Is there a gap in a qubit chain with the moves 001 ↔ 100 and 101 ↔ 110?

Each site of an infinite chain has the states |0⟩, |1⟩, and H = Σhᵢ, where hᵢ acts on 3 consecutive sites as P₁ + P₂ + 2P₃, with orthogonal projectors on
P₁: 2|001⟩ + |100⟩
P₂: 2|101⟩ + |110⟩
P₃: |011⟩
Bound Δ, the infimum of the positive spectrum over all finite defects and domain walls between zero-energy states.

All bounds are rounded outwards (lower ones down, upper ones up). The percentage width comes from the printed bounds, as does the percentage after “at least”, which is rounded down.

The moves conserve the count N(1). Up to period 3, the repeating patterns on which no term acts are 0 and 1.

Upper bounds. H maps a finite defect in such patterns only to other shapes and positions of it, and any positive level among these is at least Δ (z is the Bloch phase per step, tried at ±1). A search of hundreds of defects for low levels gave these examples:
- …111 0 111… only hops, in steps of 1. On it 5H = 15 + 2z + 2z⁻¹. At z = −1 this is 11/5.
- …000 1 000… only hops, in steps of 2. On it 5H = 5 + 2z + 2z⁻¹. At z = −1 this is 1/5.
- …111 0000101 000… reaches more than 1000 shapes. Keeping 3, 10, 40, 200, 1000 of them, always adding the narrowest neighbour (widths up to 7, 7, 7, 9, 11), and minimizing ⟨H²⟩/⟨H⟩, which ignores zero modes, gives Δ ≤ 2.37, 0.312, 0.103, 0.0751, 0.0689.

On 4 sites, h₁+h₂ splits the strings on which it acts into connected classes:
0001 0100 (and 1 more with this spectrum): [[4,2], [2,1]]/5, eigenvalues 0, 1
0011 1001 1010 1100: [[14,2,0,0], [2,5,0,2], [0,0,4,2], [0,2,2,2]]/5, characteristic polynomial 125x⁴ − 625x³ + 900x² − 400x + 8, eigenvalues 0.0210, 0.854, 1.24, 2.89
0101 0110: [[4,2], [2,11]]/5, characteristic polynomial 5x² − 15x + 8, eigenvalues (15 − √65)/10, (15 + √65)/10
0111: 2
1011 1101 1110: [[14,2,0], [2,5,2], [0,2,1]]/5, characteristic polynomial 25x³ − 100x² + 81x − 2, eigenvalues 0.0255, 1.09, 2.89

On 5 sites, h₁+h₂+h₃ has these classes:
00001 00100 10000: [[4,2,0], [2,5,2], [0,2,1]]/5, eigenvalues 0, 3/5, 7/5
00010 01000: [[4,2], [2,1]]/5, eigenvalues 0, 1
00011 01001 01010 01100: [[14,2,0,0], [2,5,0,2], [0,0,4,2], [0,2,2,12]]/5, characteristic polynomial 125x⁴ − 875x³ + 2050x² − 1820x + 536, eigenvalues 0.659, 0.874, 2.56, 2.90
00101 00110 10001 10010 10100 11000: [[8,2,2,0,0,0], [2,15,0,2,0,0], [2,0,5,0,2,0], [0,2,0,5,0,2], [0,0,2,0,5,2], [0,0,0,2,2,2]]/5, characteristic polynomial (5x − 3)(5x − 7)(125x⁴ − 750x³ + 1355x² − 750x + 16), eigenvalues 0.0222, 3/5, 1.02, 7/5, …
00111 10011 10101 10110 11001 11010 11100: [[14,2,0,0,0,0,0], [2,15,0,0,2,0,0], [0,0,8,2,2,0,0], [0,0,2,15,0,2,0], [0,2,2,0,6,0,2], [0,0,0,2,0,5,2], [0,0,0,0,2,2,2]]/5, eigenvalues 0.0603, 0.855, 1.25, 1.75, …
01011 01101 01110: [[14,2,0], [2,15,2], [0,2,11]]/5, eigenvalues 2, 13/5, 17/5
01111: 2
10111 11011 11101 11110: [[14,2,0,0], [2,15,2,0], [0,2,5,2], [0,0,2,1]]/5, characteristic polynomial 25x⁴ − 175x³ + 377x² − 241x + 6, eigenvalues 0.0259, 1.09, 2.53, 3.36

Lower bounds. Let εₘ be the least nonzero level of m consecutive terms with open ends. Terms more than 2 apart commute, so their products are ≥ 0, and ‖h‖ ≤ 2. Squaring the block and adding its translates, as Knabe did, then gives Δ ≥ (mεₘ − 2² × 2)/(m − 2), which no length below makes positive. More flexibly, a semidefinite program makes Σᵢⱼhᵢhⱼ/(m − |i − j|) − γΣhᵢ/m + Y⊗1 − 1⊗Y ≥ 0 on the block, where Y acts on the excited states of m − 1 terms, within each class of strings that they connect. Over all translates Y cancels and only distant products are missing, so H² ≥ γH and Δ ≥ γ.
m | largest matrix | εₘ ≥ | in the class of | unknowns in Y | γ | seconds
3 | 7 | 0.0222 | 00101 | 22 | fails (≈ −0.31) | 0.04
4 | 13 | 0.0231 | 000011 | 80 | 0.00133 | 0.08
5 | 24 | 0.0231 | 0000101 | 283 | 0.0454 | 0.2
6 | 46 | 0.0231 | 00000011 | 1015 | 0.0631 | 0.5
7 | 86 | 0.0230 | 000000101 | 3714 | 0.0654 | 8
8 | 166 | 0.0230 | 0000000011 | – | not run | 0.06
9 | 314 | 0.0230 | 00000000101 | – | not run | 0.3

What mattered at m = 6. Each version of that inequality is limited by a worst block state (uncertified), whose products at distance 0, 1, … add up to about the best γ, in units of its energy. With Y = 0 it has 37, 29, 31, 2, 1, <1% of its energy on successive terms, whereas Y forces equal shares.
version | % of its energy in the leading parts of h | products by distance | γ
Y = 0 | P₂: 53, P₁: 30, P₃: 17 | 1.167, −0.810, −0.691, 0.069, 0.019, 0.001 | none
no products beyond distance 2 | P₂: 52, P₁: 34, P₃: 14 | 1.136, −0.684, −0.541 | none
full | P₂: 55, P₁: 32, P₃: 13 | 1.1303, −0.6959, −0.4733, 0.0846, 0.0151, 0.0023 | 0.0631

So 0.0654 ≤ Δ ≤ 0.0689, a width of 5.1% of the upper bound. The level ε₉ ≤ 0.0231, with 52, 39, 6, 3, <1, <1, ≈0, ≈0, ≈0% of its energy on successive terms, lies at least 64% below Δ: the ends put it inside the bulk gap.